Band bottom of a tetragonal array of antidots with space group P4₁22

A particle in the infinite continuum has H = −∇²/(4π²) + V. The cell is spanned by perpendicular vectors of lengths 1, 1 and 1.5. With centres in fractional coordinates, V = 2 in cubes of side 0.36 (parallel to the axes) centred at (1/4, 0.3, 1/8), (1/4, 0.7, 3/8), (0.3, 1/4, 5/8), (0.3, 3/4, 7/8), (0.7, 1/4, 3/8), (0.7, 3/4, 1/8), (3/4, 0.3, 7/8) and (3/4, 0.7, 5/8); and V = 0 elsewhere. Bound its least energy E₀.

Bounds are rounded outwards (lower ones down, upper ones up), and each term in a sum's upper bound is rounded up. Percentage widths come from the printed numbers.

The cubes fill f = 8×0.36³/1.5 ≈ 0.24883 of the cell. So ⟨V⟩ ≈ 0.49766, its variance is σ² ≈ 0.7477, and 0 ≤ E₀ ≤ 0.498. Wave vectors are listed in the reciprocal basis, so exp(2πi G·r) is periodic for integers G = (h, j, l), and |G|² = h² + j² + (4/9)l². The ground state is periodic, and every wave but the constant has kinetic energy t = |G|² ≥ 4/9. Temple's bound fails, since 4/9 doesn't exceed ⟨V⟩. Capping all those t at 4/9 lowers H to 4/9 + V minus 4/9 times the projector on the constant. So E is a lower bound if 4/9 + V − E is positive, with harmonic mean at least 4/9. At E = 0.094 that mean is 1/(0.24883/(4/9 + 1.906) + 0.75117/(4/9 − 0.094)) ≈ 0.4446.

The Fourier coefficients are V(G) = V f F S, where F is the product of sin x/x at x = π × side × each Cartesian component of G, and S is the mean of exp(−2πi G·r) over the centres. Let w sum |V(G)|² over a set of equivalent G, so that by Parseval the w total σ². Among the first shells, it vanishes for (0, 0, 1), (0, 0, 2), (1, 1, 0) and (1, 0, 2). Off the constant, H ≥ t, so by the Schur complement any E below 4/9 with Σ w/(t − E) ≤ ⟨V⟩ − E is a lower bound. Try E = 0.271, with F and w calculated from unrounded values:

G | count | t | F | S | w | w/(t − 0.271) ≤
(1, 0, 0) | 4 | 1 | 0.800 | −0.155 | 0.01514 | 0.0208
(1, 0, 1) | 8 | 13/9 | 0.726 | −0.017 | 0.000313 | 0.0003
(1, 1, 1) | 8 | 22/9 | 0.581 | 0.109 − 0.109i | 0.01597 | 0.0074
(1, 1, 2) | 8 | 34/9 | 0.424 | 0.951i | 0.32161 | 0.0918

The remaining 0.3947, or 53% of σ², has t ≥ 4 and adds at most 0.1059. The total, 0.2262, is under ⟨V⟩ − E ≥ 0.2266, so E₀ ≥ 0.271, which beats 0.094.

Now keep all waves below t = Λ, and write [g] for a function's matrix in them. Schur's bound subtracts ([V²] − [V]²)/(Λ − E) from [V]. Capping the kinetic energy at Λ replaces [V] by [1/(Λ + V − E)]⁻¹ − Λ + E, since a positive g is at least [1/g]⁻¹. Either way, E is a lower bound if t plus that matrix has no eigenvalue below E.

waves | Λ | Ritz (upper) | Schur | capped | width/(⟨V⟩ − E₀) | time
1 | 4/9 | 0.50 | −0.40 | 0.09 | 353% | 4 ms
17 | 2 | 0.49 | 0.10 | 0.26 | 198% | 6 ms
45 | 4 | 0.404 | 0.323 | 0.341 | 54% | 11 ms
145 | 76/9 | 0.388 | 0.359 | 0.363 | 22% | 68 ms
375 | 16 | 0.386 | 0.372 | 0.373 | 11% | 0.8 s
1009 | 265/9 | 0.3814 | 0.3772 | 0.3774 | 3.4% | 12 s

So 0.3774 ≤ E₀ ≤ 0.3814. The table's percentages take ⟨V⟩ − E₀ as 0.11626. From 145 waves on, the width falls about as Λ^−1.5. The Ritz state has kinetic energy 0.092, and 14% of its weight in the cubes, which fill 25%.

Second-order perturbation theory has Σw/t ≈ 0.01514 + 0.00022 + 0.00653 + 0.08513, plus at most 0.0987. Its energy, in [0.291, 0.391], isn't placed on either side of E₀ by these bounds.

At other strengths:

V scaled by | ⟨V⟩ | capped, one wave | E₀ from 375 waves
−1 | −0.498 | −1.687 | [−0.682, −0.662]
0.25 | 0.124 | 0.062 | [0.1153, 0.1163]
1 | 0.498 | 0.094 | [0.373, 0.386]
4 | 1.991 | 0.106 | [0.821, 0.915]